A Delsarte–Yudin test of the harmonic frame {0, 1, 3, 7, 9} modulo 20 as a ground state of exp(−4r²) on ℂP⁴

N = 20 pure states of a system with 5 levels act as classical particles. Unit vectors x and y have the distance r = √(1 − |⟨x,y⟩|²). The energy E sums exp(−4r²) over all 190 pairs, and E₀ is its minimum. The candidate is the states with amplitudes ω^(ja)/√5, where ω = exp(2πi/20), a runs over 0, 1, 3, 7, 9, and j = 0, …, 19.

Bounds are rounded outwards (lower ones down, upper ones up). Unlike other decimals, differences from a bound (also as percentages) use its printed value, and shares of the slack are rounded so that they add up.

Among the a, the differences 1, 2, …, 10 modulo 20 occur 1, 2, 1, 1, 0, 2, 1, 1, 1, 0 times. So |Σ ω^(ja)|² = 6, 4, 6, 0, 1, 4, 6, 0, 6, 9 for j = 1, …, 10, and dividing by 25 gives the squared overlaps.

With t = |⟨x,y⟩|², a pair has f(t) = exp(4t − 4). The zonal polynomials of ℂP⁴ are P₁ = (5t − 1)/4, P₂ = (21t² − 12t + 1)/10, P₃ = (84t³ − 84t² + 21t − 1)/20, … Decimals are calculated from unrounded values, and then rounded.
t | partners n | f | P₁ | P₂ | P₃
0 | 4 | 0.018316 | −1/4 | 1/10 | −1/20
1/25 | 2 | 0.021494 | −1/5 | 173/3125 | −1129/78125
4/25 | 4 | 0.034735 | −1/20 | −239/6250 | 8651/312500
6/25 | 8 | 0.047835 | 1/20 | −419/6250 | 5669/312500
9/25 | 1 | 0.077305 | 1/5 | −187/3125 | −1591/78125
So E/N = ½ Σ n f = 0.35759. The candidate's structure factors S_k = 1 + Σ n P_k are S₁ = 0, S₂ = 476/625, S₃ = 15728/15625, so it's a 1-design. Any configuration's S_k are sums of squares, and for h = Σ c_k P_k,
2E/N = 20c₀ − h(1) + Σ n (f − h) + Σ_(k≥1) c_k S_k.
A bound needs h ≤ f and c₁, c₂, … ≥ 0.

With S₁ = 0 the 19 partners have the mean t = 3/19, so Jensen's inequality suggests a tangent there. At t = 3/19, f = 0.034444 and f′ = 0.13778, so the tangent is h = 0.040245 + 0.11022 P₁. The slack f − h = (t − 3/19)² f⁽²⁾(ξ)/2 is nonnegative, like every derivative of f. Hence E₀/N ≥ (20c₀ − h(1))/2 ≈ (20 × 0.040245 − 0.15047)/2, and
0.3272 ≤ E₀/N ≤ 0.3576.

These bounds differ by 0.0304, which is 21% of the 0.147 saved over random positions. Of the slack, 37.1% comes from t = 0, 10.8% from t = 1/25, under 0.1% from t = 4/25, 27.4% from t = 6/25 and 24.7% from t = 9/25. The candidate is not a ground state: numerical descent reaches a verified E/N ≤ 0.3274, which is below the candidate's E/N by 0.0302, or 99% of the gap. So 0.3272 ≤ E₀/N ≤ 0.3274.